Testing second-order perturbation theory for a cosine potential between two walls

(a) A particle on 0 < θ < π, with ψ = 0 at both ends, has H = −d²/dθ² + V with V = −3 cos θ + (1/2) cos 3θ (ħ²/2m = 1). E₀ is its lowest energy. Let C be the energy through second order in P = V. First order is too high and the second-order term is negative, which suggests E₀ ≥ C. Prove or refute this.
(b) As in (a), with V = −3 cos θ + 2 cos 3θ.

Bounds are rounded outwards (lower ones down, upper ones up). Gaps and percentages come from the rounded numbers as printed.

(a) Writing ψ = f(θ) sin θ turns H into −∇² + V on f, where ∇²f = f″ + 2f′ cot θ, with weight sin²θ, and V gains the constant 1. With c = cos θ ∈ [−1, 1] and the constant 1 included, V = 2c³ − 9c/2 + 1.

Without P = 2c³ − 9c/2 the state is φ = 1, at energy 1. Averaging over the normalized measure, ⟨cⁿ⁺²⟩/⟨cⁿ⟩ = (n + 1)/(n + 4) and odd moments vanish, so ⟨c²⟩ = 1/4, ⟨c⁴⟩ = 1/8 and ⟨c⁶⟩ = 5/64. Then the first order is ⟨2c³ − 9c/2⟩ = 0. The correction gφ solves −∇²g = 9c/2 − 2c³, and matching powers gives g = 37c/30 − 2c³/15. The second order is
  ⟨gP⟩ = ⟨−4c⁶/15 + 46c⁴/15 − 111c²/20⟩ = −1/48 + 23/60 − 111/80 = −41/40
so C = 1 − 41/40 = −1/40 = −0.025.

For real W(θ), integrating ‖f′ + Wf‖² by parts gives H = A†A + U, with A = d/dθ + W and U = V + div W − W², where div W = W′ + 2W cot θ. As A†A ≥ 0, E₀ ≥ inf U, and a number lies under U if the difference can be written with no negative term. With W = (bc² + a) sin θ, U = b²c⁶ + (2ab − b²)c⁴ + (5b + 2)c³ + (a² − 2ab)c² + (3a − 2b − 9/2)c + 1 − a², and inf U is largest near a = 0.925 and b = −0.419. For W = (11/12 − 5c²/12) sin θ,
  div W = 43c/12 − 25c³/12 and W² = −25c⁶/144 + 15c⁴/16 − 77c²/48 + 121/144
  U = 25c⁶/144 − 15c⁴/16 − c³/12 + 77c²/48 − 11c/12 + 23/144
  U = (1 − c)[(c − 1/3)²[(c + 1)[(1 − c)(25c/144 + 125/432) + 5/12] + 893/1593] + (361/57348)(c + 33/19)²] ≥ 0
so E₀ ≥ 0. That exceeds C, so the claim is true here.

Upper bound. The mean energy of any trial state is at least E₀. Take f = 1 + c, so that f′ = −sin θ. Averaging over the normalized measure, ⟨cⁿ⁺²⟩/⟨cⁿ⟩ = (n + 1)/(n + 4) and odd moments vanish, so ⟨c²⟩ = 1/4 and ⟨c⁴⟩ = 1/8. Then
  norm = ⟨c² + 2c + 1⟩ = 1/4 + 1 = 5/4
  kinetic = ⟨−c² + 1⟩ = −1/4 + 1 = 3/4
  potential = ⟨2c⁵ + 4c⁴ − 5c³/2 − 8c² − 5c/2 + 1⟩ = 1/2 − 2 + 1 = −1/2
and E₀ ≤ (3/4 − 1/2)/(5/4) = 1/5 = 0.2.

A more flexible state does better. Take f = 1 + 11c/10 + 2c²/5, so that f′ = (−4c/5 − 11/10) sin θ. With ⟨c⁶⟩ = 5/64 as well,
  norm = ⟨4c⁴/25 + 22c³/25 + 201c²/100 + 11c/5 + 1⟩ = 1/50 + 201/400 + 1 = 609/400
  kinetic = ⟨−16c⁴/25 − 44c³/25 − 57c²/100 + 44c/25 + 121/100⟩ = −2/25 − 57/400 + 121/100 = 79/80
  potential = ⟨8c⁷/25 + 44c⁶/25 + 33c⁵/10 + 3c⁴/5 − 1233c³/200 − 789c²/100 − 23c/10 + 1⟩ = 11/80 + 3/40 − 789/400 + 1 = −19/25
and E₀ ≤ (79/80 − 19/25)/(609/400) = 13/87 < 0.1495.

So 0.0000 ≤ E₀ ≤ 0.1495, a gap of 5.4% of the zero-point energy (2.75). Numerically (uncertified) E₀ ≈ 0.14721. On the same scale the lower bound misses it by 5.4%, and the upper bounds 0.2000 and 0.1495 by 1.9% and 0.083%. C = −0.025 lies below the numerical E₀ by 6.3% of that scale.

(b) With c = cos θ ∈ [−1, 1] and the constant 1 included, V = 8c³ − 9c + 1.

Without P = 8c³ − 9c the state is φ = 1, at energy 1. Averaging over the normalized measure, ⟨cⁿ⁺²⟩/⟨cⁿ⟩ = (n + 1)/(n + 4) and odd moments vanish, so ⟨c²⟩ = 1/4, ⟨c⁴⟩ = 1/8 and ⟨c⁶⟩ = 5/64. Then the first order is ⟨8c³ − 9c⟩ = 0. The correction gφ solves −∇²g = 9c − 8c³, and matching powers gives g = 29c/15 − 8c³/15. The second order is
  ⟨gP⟩ = ⟨−64c⁶/15 + 304c⁴/15 − 87c²/5⟩ = −1/3 + 38/15 − 87/20 = −43/20
so C = 1 − 43/20 = −23/20 = −1.15.

With W = (bc² + a) sin θ, U = b²c⁶ + (2ab − b²)c⁴ + (5b + 8)c³ + (a² − 2ab)c² + (3a − 2b − 9)c + 1 − a², and inf U is largest near a = 1.16 and b = −1.41. For W = (9/8 − 5c²/4) sin θ,
  div W = 47c/8 − 25c³/4 and W² = −25c⁶/16 + 35c⁴/8 − 261c²/64 + 81/64
  U = 25c⁶/16 − 35c⁴/8 + 7c³/4 + 261c²/64 − 25c/8 − 17/64
  U + 477/512 = (c − 1/2)²[(c − 5/6)²[(c + 1)(25c/16 + 125/48) + 5/96] + (59/72 − 67c/216)] + 95c²/256 ≥ 0
so E₀ ≥ −477/512 > −0.932. That exceeds C, so the claim is true here.

Upper bound. Take f = 1 + c, so that f′ = −sin θ. Averaging over the normalized measure, ⟨cⁿ⁺²⟩/⟨cⁿ⟩ = (n + 1)/(n + 4) and odd moments vanish, so ⟨c²⟩ = 1/4 and ⟨c⁴⟩ = 1/8. Then
  norm = ⟨c² + 2c + 1⟩ = 1/4 + 1 = 5/4
  kinetic = ⟨−c² + 1⟩ = −1/4 + 1 = 3/4
  potential = ⟨8c⁵ + 16c⁴ − c³ − 17c² − 7c + 1⟩ = 2 − 17/4 + 1 = −5/4
and E₀ ≤ (3/4 − 5/4)/(5/4) = −2/5 = −0.4.

A more flexible state does better. Take f = 1 + 3c/2 + c²/2, so that f′ = (−c − 3/2) sin θ. With ⟨c⁶⟩ = 5/64 as well,
  norm = ⟨c⁴/4 + 3c³/2 + 13c²/4 + 3c + 1⟩ = 1/32 + 13/16 + 1 = 59/32
  kinetic = ⟨−c⁴ − 3c³ − 5c²/4 + 3c + 9/4⟩ = −1/8 − 5/16 + 9/4 = 29/16
  potential = ⟨2c⁷ + 12c⁶ + 95c⁵/4 + 43c⁴/4 − 79c³/4 − 95c²/4 − 6c + 1⟩ = 15/16 + 43/32 − 95/16 + 1 = −85/32
and E₀ ≤ (29/16 − 85/32)/(59/32) = −27/59 < −0.457.

So −0.932 ≤ E₀ ≤ −0.457, a gap of 15% of the zero-point energy (3.15). Numerically (uncertified) E₀ ≈ −0.5219. On the same scale the lower bound misses it by 13%, and the upper bounds −0.400 and −0.457 by 3.9% and 2.1%. C = −1.15 lies below the numerical E₀ by 20% of that scale.